Smearing bounds for a quantum plasma of four species

Point charges Z fill space on a rigid background of charge density −3/(4πr_s³), with Coulomb forces, in Hartree units. We bound the ground-state energy per particle, ε, at r_s = 0.08, 0.3, 1.5 and 10.

Species | Fixed share | Z | Mass | Statistics
A | 0.5 | 1 | 1 | Bose
B | 0.1 | 2 | 2 | Fermi, four flavours
C | 0.3 | 3 | 3 | Fermi, one flavour
D | 0.1 | 4 | 5 | Bose

Bounds are rounded outwards (lower ones down, upper ones up) unless marked ≈, and each species' trial energy is rounded up. Gaps come from the printed numbers.

Following Lieb and Narnhofer, smear each charge over a radius R, with a share Q(y) of it within yR. By Newton's theorem that lowers the repulsion, and with the self-energies Z²α/R added the electrostatic energy is positive. Here α = (1 + ∫₀¹Q²/y² dy)/2. The background costs ZβR²/(2r_s³) more, with β = ∫₀¹y² dQ. The best R = r_s∛(Zα/β) bounds the potential energy by −cZ^(5/3)/r_s, where c = (3/2)∛(α²β).

(a) The density ∝ y(1 + 5y)(1 − y²) has Q = (21/31)y⁴ + (84/31)y⁵ − (14/31)y⁶ − (60/31)y⁷, so Q²/y² = (441/961)y⁶ + (3528/961)y⁷ + (6468/961)y⁸ − (4872/961)y⁹ − (9884/961)y¹⁰ + (1680/961)y¹¹ + (3600/961)y¹². Then 2α = 1 + 63/961 + 441/961 + 2156/2883 − 2436/4805 − 9884/10571 + 140/961 + 3600/12493 = 2605841/2061345, and β = 14/31 + 60/31 − 21/62 − 140/93 = 101/186. So ∛(α/β) = 1.052 and c ≤ 0.9014.

(b) The density ∝ y³(1 + 4y²)(1 − y) has Q = (21/10)y⁶ − (9/5)y⁷ + (63/10)y⁸ − (28/5)y⁹, so Q²/y² = (441/100)y¹⁰ − (189/25)y¹¹ + (297/10)y¹² − (231/5)y¹³ + (1197/20)y¹⁴ − (1764/25)y¹⁵ + (784/25)y¹⁶. Then 2α = 1 + 441/1100 − 63/100 + 297/130 − 33/10 + 399/100 − 441/100 + 784/425 = 143457/121550, and β = 63/40 − 7/5 + 126/25 − 252/55 = 1393/2200. So ∛(α/β) = 0.9768 and c ≤ 0.9063.

(c) The density ∝ (1 + y²)/y has Q = (2/3)y² + (1/3)y⁴, so Q²/y² = (4/9)y² + (4/9)y⁴ + (1/9)y⁶. Then 2α = 1 + 4/27 + 4/45 + 1/63 = 1184/945, and β = 1/3 + 2/9 = 5/9. So ∛(α/β) = 1.041 and c ≤ 0.9029.

The uniform ball has α = β = 3/5 and c = 9/10, the best of these. Here ⟨Z^(5/3)⟩ = 0.5 + 0.1 × 3.1748 + 0.3 × 6.2403 + 0.1 × 10.079 = 3.6975, which one radius for all would raise to ∛(⟨Z²⟩²⟨Z⟩) = ∛(5.2² × 2) = 3.7816. Ideal Fermi seas bound the kinetic energy by (0.1 × 0.047236 + 0.3 × 0.16506)/r_s² ≈ 0.054242/r_s². From above, fermions take the best of a Fermi sea, a polarized one and a polarized determinant of Gaussians on a bcc lattice while bosons take a Bogoliubov state or a bcc crystal of Gaussians. The species are either mixed but independent, or apart in neutral domains, and the table has each one's energy per particle.

r_s | 0.08 | 0.3 | 1.5 | 10
ε ≥, uniform balls of one radius | −34.07 | −10.75 | −2.245 | −0.3399
ε ≥, (a) | −33.19 | −10.51 | −2.198 | −0.3328
ε ≥, (b) | −33.42 | −10.57 | −2.210 | −0.3346
ε ≥, (c) | −33.26 | −10.53 | −2.202 | −0.3334
ε ≥, uniform balls with R ∝ ∛Z | −33.13 | −10.49 | −2.195 | −0.3323
A mixed | −1.68 (Bogoliubov) | −0.56 (Bogoliubov) | −0.133 (Bogoliubov) | −0.0327 (crystal)
B mixed | 0.69 (sea) | −1.51 (polarized) | −0.622 (crystal) | −0.1169 (crystal)
C mixed | −8.71 (sea) | −8.19 (crystal) | −2.306 (crystal) | −0.3966 (crystal)
D mixed | −39.54 (crystal) | −13.95 (crystal) | −3.193 (crystal) | −0.5091 (crystal)
ε ≤, mixed | −7.33 | −4.28 | −1.139 | −0.1979
A apart | −2.43 (Bogoliubov) | −0.82 (Bogoliubov) | −0.204 (Bogoliubov) | −0.0426 (crystal)
B apart | 19.83 (sea) | −1.41 (sea) | −1.084 (crystal) | −0.2369 (crystal)
C apart | −1.10 (sea) | −9.57 (crystal) | −2.909 (crystal) | −0.5116 (crystal)
D apart | −54.20 (crystal) | −21.92 (crystal) | −5.289 (crystal) | −0.8605 (crystal)
ε ≤, apart | −4.98 | −5.61 | −1.612 | −0.2845
best gap/(0.9⟨Z^(5/3)⟩/r_s) | 62% | 44% | 26% | 14%